Relaxation rate of a kinetically constrained three-state chain

In equilibrium the sites of an infinite chain independently hold 0, 1 or 2, with probabilities 1/6, 1/2 and 1/3. Site i is redrawn at rate 1 in the surroundings 0·0, 0·1, 1·0, 1·1 and at rate 2 in the surroundings 2·0, 2·1, 2·2 (the dot is site i), and is frozen otherwise. Bound the generator's gap Δ.

All bounds are rounded outwards (lower ones down, upper ones up). The percentage width comes from the printed bounds, as does the percentage after “at least”, which is rounded down.

Minus the generator is H = Σhᵢ, where hᵢ = g(1 − average over site i), and the rate g depends on the context, which is written with a dot for that site. A site with 1 on its right is always mobile, so that string can spread to free any site, and only constants are invariant.

On 2 free sites (in parentheses) between fixed ones, the slowest blocks of H are
0(00,01,10,11,20,21,22)2 (and 1 more with this spectrum): [[5,0,−3,0,−2,0,0], [0,5,0,−3,0,−2,0], [−1,0,3,0,−2,0,0], [0,−1,0,3,0,−2,0], [−1,0,−3,0,14,−6,−4], [0,−1,0,−3,−2,10,−4], [0,0,0,0,−2,−6,8]]/6, characteristic polynomial x(3x − 2)(x − 1)²(3x − 7)(3x² − 9x + 2), eigenvalues 0, (9 − √57)/6, 2/3, 1 (×2), 7/3, …
2(00,01,02,10,11,12,20,21,22)2: [[5,0,0,−3,0,0,−2,0,0], [0,5,0,0,−3,0,0,−2,0], [0,0,5,0,0,−3,0,0,−2], [−1,0,0,3,0,0,−2,0,0], [0,−1,0,0,3,0,0,−2,0], [0,0,−1,0,0,3,0,0,−2], [−1,0,0,−3,0,0,9,−3,−2], [0,−1,0,0,−3,0,−1,7,−2], [0,0,−1,0,0,−3,−1,−3,8]]/3, characteristic polynomial x(x − 2)⁴(3x² − 12x + 4)², eigenvalues 0, (6 − 2√6)/3 (×2), 2 (×4), (6 + 2√6)/3 (×2)

A short certificate, checked exactly, is M = 0.4{h₁,h₂} + 0.42{h₂,h₃} + 0.18{h₃,h₄} + 0.6{h₁,h₃} + 0.4{h₂,h₄} + {h₁,h₄} + ΣᵢΣ_P aᵢ(P) g(P) Pᵢ ≥ 0, where h = Σg(P) P, with one projector P for each context:
context | g | a₁, a₂, a₃, a₄ | g − Σa
0·0, 0·1 | 1 | 0.2, 0.4, 0.2, −0.05 | 0.25
1·0 | 1 | 0.18, 0.38, 0.18, 0.01 | 0.25
1·1 | 1 | 0.2, 0.4, 0.15, 0 | 0.25
2·0 | 2 | 0.15, 0.8, 0.65, 0.15 | 0.25
2·1 | 2 | 0.15, 0.8, 0.6, 0.2 | 0.25
2·2 | 2 | 0.05, 0.73, 0.79, 0.18 | 0.25
The anticommutators have total weight 1 at each distance up to 3, as in H², and farther terms commute and have products ≥ 0. So the translates of M add up to at most H² − 0.25H, and Δ ≥ 0.25.

Upper bounds. A test function Σₓe^(ikx)uₓ gives Δ ≤ f/S, its Dirichlet form over its variance, per site. Below, [w] is 1 where the string w occurs and 0 elsewhere. For u = [12] at k = π, f sums probability × rate × |change|² over one direction of each move that contributes: 1(2→0)0 1/36 × 1/6 × 1; 1(2→0)1 1/12 × 1/6 × 1; 1(2→1)0 1/36 × 1/2 × 1; 1(2→1)1 1/12 × 1/2 × 1; 2(1→0)2 1/18 × 1/3 × 1; 2(2→1)2 1/27 × 1 × 1. S is the Fourier sum of the covariances at all distances. The best few distinct bounds from each length of string, with k the best multiple of π/2 or π/3 for each u:
u | mean | covariance at distance 0, 1, … | k | S | f | Δ ≤
[0] | 1/6 | 5/36 | 0 | 5/36 | 25/162 | 10/9
[02] | 1/18 | 17/324, −1/324 | π | 19/324 | 1/18 | 18/19
[12] | 1/6 | 5/36, −1/36 | π | 7/36 | 7/54 | 2/3
[102] | 1/36 | 35/1296, −1/1296, −1/1296 | π | 35/1296 | 19/648 | 38/35
[112] | 1/12 | 11/144, −1/144, −1/144 | π | 11/144 | 17/216 | 34/33
Optimizing u on 1, 2, 3, 4, 5 sites (2, 6, 18, 54, 162 parameters, 0.1 s) gives Δ ≤ 10/9, 0.514, 0.367, 0.3561, 0.3557 at k = 0, π, π, π, π.

Lower bounds. Let εₘ be the least nonzero level of m consecutive terms with the worst fixed boundary. Terms more than 1 apart commute, so their products are ≥ 0, and ‖h‖ ≤ 2. Squaring the block and adding its translates, as Knabe did, then gives Δ ≥ (mεₘ − 2)/(m − 1), which no length below makes positive. More flexibly, a semidefinite program makes Σᵢⱼhᵢhⱼ/(m − |i − j|) − γΣhᵢ/m + Y⊗1 − 1⊗Y ≥ 0 on the block, where Y acts on the excited states of m − 1 terms, within each class of strings that they connect. Over all translates Y cancels and only distant products are missing, so H² ≥ γH and Δ ≥ γ.
m | largest matrix | εₘ ≥ | that boundary | unknowns in Y | γ | seconds
2 | 9 | 0.2416 | 0…2 | 21 | fails (≈ −1.0) | 0.02
3 | 27 | 0.0849 | 0…2 | 294 | 0.148 | 0.1
4 | 81 | 0.1081 | 0…2 | 3159 | 0.3524 | 8
5 | 243 | 0.1115 | 0…2 | – | not run | 0.3

What mattered at m = 3. Each version of that inequality is limited by a worst block state (uncertified), whose products at distance 0, 1, … add up to about the best γ, in units of its energy. With Y = 0 it has 16, 47, 37% of its energy on successive terms (averaged over degenerate states), whereas Y forces equal shares.
version | % of its energy in the leading contexts | products by distance | γ
Y = 0 | 2·2: 67, 2·1: 12, 1·1: 7, 0·1: 6, the rest: 8 | 1.830, −2.592, ≈0 | none
no products beyond distance 1 | 2·2: 93, 2·1: 4, 1·1: 1, 2·0: 1, the rest: 1 | 1.976, −2.851 | none
full | 1·1: 30, 2·2: 27, 2·1: 15, 0·1: 10, the rest: 18 | 1.463, −1.488, 0.173 | 0.148

So 0.3524 ≤ Δ ≤ 0.3557, a width of 0.93% of the upper bound. The level ε₅ ≤ 0.1116, with <1, 3, 27, 46, 24% of its energy on successive terms (averaged over its degenerate states), lies at least 68% below Δ: the ends put it inside the bulk gap.